Weighted clusters for the spin-1 bilinear-biquadratic model on the square-octagon lattice with centred squares, J = (1, 1, 1), b = −2

Spins 1 sit on the infinite square-octagon lattice with centred squares. Its 2D cell has five sites (A1 to A4, B), and A3(0,−1) is A3 shifted by (0,−1) cells. Each cell's ten bonds form three symmetry classes:
class 1, J₁ = 1: A1–A2, A1–A4, A2–A3, A3–A4 (making squares)
class 2, J₂ = 1: A1–A3(0,−1), A2–A4(1,0) (making dimers)
class 3, J₃ = 1: A1–B, A2–B, A3–B, A4–B (spokes, making four-arm stars)
H = Σ J [Sᵢ·Sⱼ + b (Sᵢ·Sⱼ)²] counts each bond once, with b = −2 and ħ = 1. Bound the ground-state energy per site, e.

Bounds are rounded outwards (lower ones down, upper ones up). Gaps and percentages come from the printed numbers.

Let c₁, c₂, c₃ be the means of ⟨S·S⟩ over each class and q₁, q₂, q₃ those of ⟨(S·S)²⟩ over each class. Then e = 0.8 c₁ + 0.4 c₂ + 0.8 c₃ − 1.6 q₁ − 0.8 q₂ − 1.6 q₃. One bond has S·S = −2, −1, 1 at total spin 0, 1, 2, with levels −10, −3, −1. Term by term, e ≥ −2 × 10 = −20.0000.

Any state bounds e from above. These repeat a unit along the given cell vectors, perhaps with commuting or disjoint gates on top, so that interval arithmetic can evaluate them on the infinite lattice.
optimized unit | repeated by | e ≤
ten unentangled spins | (1,1) (1,−1) | −8.5333
one 10-site cluster | (1,1) (1,−1) | −10.1578
one 10-site cluster joined by three 3-site gates | (1,1) (1,−1) | −10.3502

For Anderson's cluster bound, spread one cell's total couplings, 4 for c₁, 2 for c₂, 4 for c₃, −8 for q₁, −4 for q₂ and −8 for q₃, over the matching terms in a cluster, to make an operator W. Averaged over its symmetry copies, ⟨W⟩ = 5e in the ground state, so e ≥ λ/5 for its lowest eigenvalue λ. The weights can be tuned, and other terms added with weights that cancel over equivalent places, since neither changes that average. These are five of 26 clusters tried with tuned weights, each the best trade-off of bound and simplicity in its size range, except IV, picked as a weaker contrast:
I, A1 with its four neighbours: A1, B, A3(0,−1), A2, A4
II, A1 with its four neighbours and one further site: A1, B, A3(0,−1), A3, A2, A4
III, A1 with its four neighbours and three further sites: A1, B, A3(0,−1), A3, A2, A4, A2(−1,0), A4(1,0)
IV, a class-2 bond with its six neighbours: A1, A3(0,−1), B, B(0,−1), A2, A4, A2(0,−1), A4(0,−1)
V, B with its four neighbours and four further sites: B, A1, A2, A3, A4, A1(0,1), A2(−1,0), A3(0,−1), A4(1,0)

The table has certified lower bounds on e, with the number of free weights in brackets. The gap is from a row's best bound to the best trial state's energy, relative to 5.0169, that state's depth below the infinite-temperature energy −16/3.
cluster | sites | bonds by class | equal weights | tuned weights | added pair terms | added four-site terms | gap | seconds
I | 5 | 2+1+3 | −12.0341 | −11.1936 (2) | none free | none free | 17% | 0.1
II | 6 | 4+1+4 | −12.1236 | −11.0166 (6) | −10.9851 (8) | −10.9629 (13) | 12% | 0.2
III | 8 | 4+3+4 | −11.0100 | −10.8341 (8) | −10.7722 (18) | −10.7574 (70) | 8.1% | 6
IV | 8 | 4+1+6 | −11.9965 | −11.0679 (2) | none free | none free | 14% | 0.7
V | 9 | 4+4+4 | −10.7515 | none free | none free | not run | 8.0% | 0.3
The 6 sites of II beat the 8 of IV by 0.105.

Number the sites of V from 1 to 9. Equal weights put 1 for c₁ on 2–3, 2–5, 3–4, 4–5; 0.5 for c₂ on 2–8, 3–9, 4–6, 5–7; 1 for c₃ on 1–2, 1–3, 1–4, 1–5; −2 for q₁ on 2–3, 2–5, 3–4, 4–5; −1 for q₂ on 2–8, 3–9, 4–6, 5–7; −2 for q₃ on 1–2, 1–3, 1–4, 1–5. For total Sᶻ = 0, 1, 2, 3, 4, W's lowest levels are −53.7575, −53.7575, −52.7730, −52.7730, −49.8573, and no other sector goes below the least of them. Interval Cholesky factorization proves W ≥ −53.7575, so e ≥ −10.7515.

So −10.7515 ≤ e ≤ −10.3502, which is 1.8169 to 2.2182 below the unentangled state's −8.5333. Diagonalizing 10 sites with periods (1,1) (1,−1) gives an uncertified −10.7334.
uncertified mean | optimum of cluster V | best trial state | difference × coefficient in e
c₁ | −0.6916 | −0.6375 | 0.0433
c₂ | −0.8717 | −0.5659 | 0.1223
c₃ | −0.4146 | −0.4121 | 0.0020
q₁ | 2.3828 | 2.4056 | −0.0365
q₂ | 2.5713 | 2.1824 | 0.3111
q₃ | 2.2802 | 2.3058 | −0.0410
The last column adds up to 0.4012, which differs from cluster V's gap of 0.4013 owing to rounding.

Retuning cluster III, without added terms, at other values of b gives these bounds, beside some of its uncertified means:
b | e ≥ | q₁ | q₂ | q₃
−3.5 | −18.0634 | 2.40 | 2.58 | 2.34
−3 | −15.6498 | 2.40 | 2.59 | 2.34
−2.5 | −13.2392 | 2.39 | 2.61 | 2.33
−1.5 | −8.4404 | 2.36 | 2.65 | 2.27
−1 | −6.0747 | 2.33 | 2.66 | 2.18
0 | −1.7445 | 2.02 | 2.29 | 1.13
Used as a trial state at another b, the original ground state has energy e + (0.8 q₁ + 0.4 q₂ + 0.8 q₃)(b + 2), which can't be below that row's bound. Since e ≤ −10.3502, b = 0 gives 0.8 q₁ + 0.4 q₂ + 0.8 q₃ ≥ (−1.7445 + 10.3502)/2 ≥ 4.302 and b = −3.5 gives 0.8 q₁ + 0.4 q₂ + 0.8 q₃ ≤ (−18.0634 + 10.3502)/(−1.5) ≤ 5.143.